A two-dimensional donor in a 60° sector: Temple and Lehmann bounds

In effective atomic units, H = −½∇² − 2/r acts in the 2D continuum region r < 2, 0 < φ < π/3, with ψ = 0 at r = 2 and ψ = 0 on the flat part of the boundary. Enclose E, the lowest level with the angular factor sin 3φ. Levels are counted within that sector.

Bounds, including intermediate ones, are rounded outwards (lower ones down, upper ones up). Gaps and percentages come from the printed numbers.

If E < ρ ≤ E₂, the second level, then (H − E)(H − ρ) ≥ 0. That gives Temple's E ≥ ⟨H⟩ − variance/(ρ − ⟨H⟩) whenever ⟨H⟩ < ρ. Removing the wall at r = 2 lowers every level, to the Coulomb level n = 3 + 3/2 = 9/2, so E₂ ≥ −2²/(2·4.5²) ≥ −0.09877. A share 0.12 of the kinetic energy holds −2/r above its level n = 7/2, −(8/49)/0.12. The other 0.88 sees the empty cavity, whose second level exceeds 11.9, so E₂ ≥ 0.88·11.9 − (8/49)/0.12 ≥ 9.111. The tangent 2/r ≤ (23/32)/r² + 32/23 turns the empty cavity's Bessel order 3 into 11/4. That function's second positive zero exceeds 9.429, so E₂ ≥ 9.429²/8 − 32/23 ≥ 9.721. Rounding down, take ρ = 9.7.

The angular factor is an eigenfunction of the angular Laplacian with eigenvalue −9. Put r = 2x and write the radial function as r³ f(x). On 0 < x < 1,
  Hf = [−x f″ − 7f′ − 8f]/(8x).
The measure is x⁷ dx, and f needs f(1) = 0. The first three basis functions are
  f₁ = 1 − x,  Hf₁ = −(1/8)/x + 1
  f₂ = x − x²,  Hf₂ = −(7/8)/x + 1 + x
  f₃ = x² − x³,  Hf₃ = −2 + (19/8)x + x²
i, j | ⟨fᵢ, fⱼ⟩ | ⟨fᵢ, Hfⱼ⟩ | ⟨Hfᵢ, Hfⱼ⟩
1, 1 | 1/360 | 47/4032 | 247/2688
1, 2 | 1/495 | 3/320 | 773/8064
2, 2 | 1/660 | 17/2112 | 611/5760
1, 3 | 1/660 | 61/7920 | 1767/17920
2, 3 | 1/858 | 1/144 | 28661/253440
3, 3 | 1/1092 | 427/68640 | 1567/12672

Alone, f₁ has ⟨H⟩ = 235/56 ≈ 4.196 and variance 15.47. Subtracting 15.47/5.504 ≈ 2.811 gives E ≥ 1.38.
The 2×2 secular equation 112ε² − 1881ε + 5214 = 0 has roots 3.5023 and 13.293 (rounded up), so E ≤ 3.5023. Lehmann's vector, which maximizes the Temple bound, is near
  f = 5f₁ − 4f₂ = 5 − 9x + 4x²,
  Hf = (23/8)/x + 1 − 4x,
with ⟨H⟩ = 10025/2856 ≈ 3.51015 and variance 0.1135. Subtracting 0.1135/6.190 ≈ 0.01834 gives E ≥ 3.4918.
The 3×3 secular equation 2688ε³ − 112680ε² + 1125163ε − 2673034 = 0 has roots 3.5002, 9.9957 and 28.424 (rounded up), so E ≤ 3.5002. Lehmann's vector is near
  f = 14f₁ − 17f₂ + 5f₃ = 14 − 31x + 22x² − 5x³,
  Hf = (105/8)/x − 13 − (41/8)x + 5x²,
with ⟨H⟩ = 581483/166016 ≈ 3.5025720 and variance 0.047734. Subtracting 0.047734/6.1974 ≈ 0.0077023 gives E ≥ 3.49486.

More polynomials close the gap, which is given relative to Δ = E₂ − E ≈ 6.45:
functions | Ritz upper | Temple with Ritz's vector | Lehmann lower | gap/Δ | seconds
1 | 4.2 | 1.3 | 1.3 | 0.45 | 0.002
2 | 3.5023 | 3.4551 | 3.4925 | 0.0015 | 0.002
3 | 3.5002 | 3.4876 | 3.4953 | 7.6e-4 | 0.004
4 | 3.498810 | 3.498363 | 3.498714 | 1.5e-5 | 0.004
6 | 3.49879207 | 3.49879141 | 3.49879184 | 3.6e-8 | 0.006

The lower bound that each floor gives, with three functions (the last is min Hψ/ψ for a polynomial with one node):
floor | ρ | Lehmann
free atom | −0.09877 | no bound
shared kinetic energy | 9.111 | 3.49460
inverse-square tangent | 9.721 | 3.49536
local energy | 9.95 | 3.49572
At ρ = 9.7, raising the lower bound from 3.4953 to 3.49879184 closes 71% of the 3-function gap.

The sector's lowest level of H + g/r is concave in g, with slope ⟨1/r⟩. Local-energy bounds put it above 3.57939 at g = 0.1, above 3.41805 at g = −0.1 and below 3.49880 at g = 0. The two chords give 0.8059 ≤ ⟨1/r⟩ ≤ 0.8075.